Is there a gap in a qutrit chain with the moves 02 ↔ 10 and 12 ↔ 21?

Each site of an infinite chain has the states |0⟩, |1⟩, |2⟩, and H = Σhᵢ, where hᵢ acts on 2 consecutive sites as P₁ + P₂, with orthogonal projectors on
P₁: |02⟩ + 2|10⟩
P₂: 2|12⟩ − |21⟩
Bound Δ, the infimum of the positive spectrum over all finite defects and domain walls between zero-energy states.

All bounds are rounded outwards (lower ones down, upper ones up). The percentage after “at least” comes from the printed bounds, and is rounded down.

The moves conserve the count N(1) + N(2). Up to period 3, the repeating patterns on which no term acts are 0, 1 and 2.

Upper bounds. H maps a finite defect in such patterns only to other shapes and positions of it, and any positive level among these is at least Δ (z is the Bloch phase per step, tried at ±1). A search of hundreds of defects for low levels gave these examples:
- …000 1 000… and …000 2 000… form a closed class, which stays in place. On it 5H = [[4,2], [2,1]]. Here there is 1 zero mode, and the next level is 1.
- …000 11 000…, …000 102 000… and …000 22 000… form a closed class, which stays in place. On it 5H = [[4,2,0], [2,5,2], [0,2,1]]. Here there is 1 zero mode, and the next level is 3/5.
- …111 2 111… only hops, in steps of 1. On it 5H = 5 − 2z − 2z⁻¹. At z = 1 this is 1/5.

On 3 sites, h₁+h₂ splits the strings on which it acts into connected classes:
002 010 (and 1 more with this spectrum): [[1,2], [2,4]]/5, eigenvalues 0, 1
012 021 101: [[4,−2,0], [−2,2,2], [0,2,4]]/5, eigenvalues 0, 4/5, 6/5
022 102 110 (and 3 more with this spectrum): [[1,2,0], [2,5,2], [0,2,4]]/5, eigenvalues 0, 3/5, 7/5

On 4 sites, h₁+h₂+h₃ has these lowest classes:
0112 0121 0211 1011 (and 1 more with this spectrum): [[4,−2,0,0], [−2,5,−2,0], [0,−2,2,2], [0,0,2,4]]/5, characteristic polynomial x(x − 1)(5x² − 10x + 4), eigenvalues 0, (5 − √5)/5, 1, (5 + √5)/5
0222 1022 1102 1110 (and 3 more with this spectrum): [[1,2,0,0], [2,5,2,0], [0,2,5,2], [0,0,2,4]]/5, characteristic polynomial x(x − 1)(25x² − 50x + 17), eigenvalues 0, (5 − 2√2)/5, 1, (5 + 2√2)/5
1120 1202 1210 2022 2102 2110 (and 1 more with this spectrum): [[4,0,−2,0,0,0], [0,5,2,0,−2,0], [−2,2,9,0,0,−2], [0,0,0,1,2,0], [0,−2,0,2,6,2], [0,0,−2,0,2,5]]/5, characteristic polynomial x(x − 1)(25x² − 50x + 17)(25x² − 75x + 42), eigenvalues 0, (5 − 2√2)/5, (15 − √57)/10, 1, (5 + 2√2)/5, …

Lower bounds. Let εₘ be the least nonzero level of m consecutive terms with open ends. Terms more than 1 apart commute, so their products are ≥ 0, and ‖h‖ ≤ 1. Squaring the block and adding its translates, as Knabe did, then gives Δ ≥ (mεₘ − 1)/(m − 1). A semidefinite program also finds a γ for which H² − γH splits into positive m-term pieces and positive distant products, so Δ ≥ γ.
m | largest matrix | εₘ ≥ | in the class of | Knabe | unknowns in the program | γ | seconds
2 | 3 | 3/5 | 022 | 1/5 | 2 | 0.200000 | 0.03
3 | 6 | 0.4343 | 0222 | 0.151 | – | not run | 0.01
4 | 10 | 0.3527 | 02222 | 0.136 | – | not run | 0.04
5 | 20 | 0.3071 | 022222 | 0.133 | – | not run | 0.07
6 | 35 | 0.2792 | 0222222 | 0.135 | – | not run | 0.2
7 | 70 | 0.2608 | 02222222 | 0.1376 | – | not run | 0.5
8 | 126 | 0.2482 | 022222222 | 0.1408 | – | not run | 1

A short certificate, checked exactly, is M = {h₁,h₂} + (2/5)h₁ + (2/5)h₂ ≥ 0, with h² = h. The anticommutators have total weight 1 at distance 1, as in H², and farther terms commute and have products ≥ 0. So the translates of M add up to at most H² − (1/5)H, and Δ ≥ 1/5. On each class of connected states on which a term acts, M is
002 010 (and 1 more with this spectrum): [[2,4], [4,8]]/25, eigenvalues 0, 2/5
012 021 101: [[8,−6,−4], [−6,6,6], [−4,6,8]]/25, eigenvalues 0, 4/25, 18/25
022 102 110 (and 3 more with this spectrum): [[2,6,4], [6,18,12], [4,12,8]]/25, eigenvalues 0 (×2), 28/25

The certificate meets the last defect's level, so Δ = 1/5 exactly. The level ε₈ exceeds Δ by at least 24%.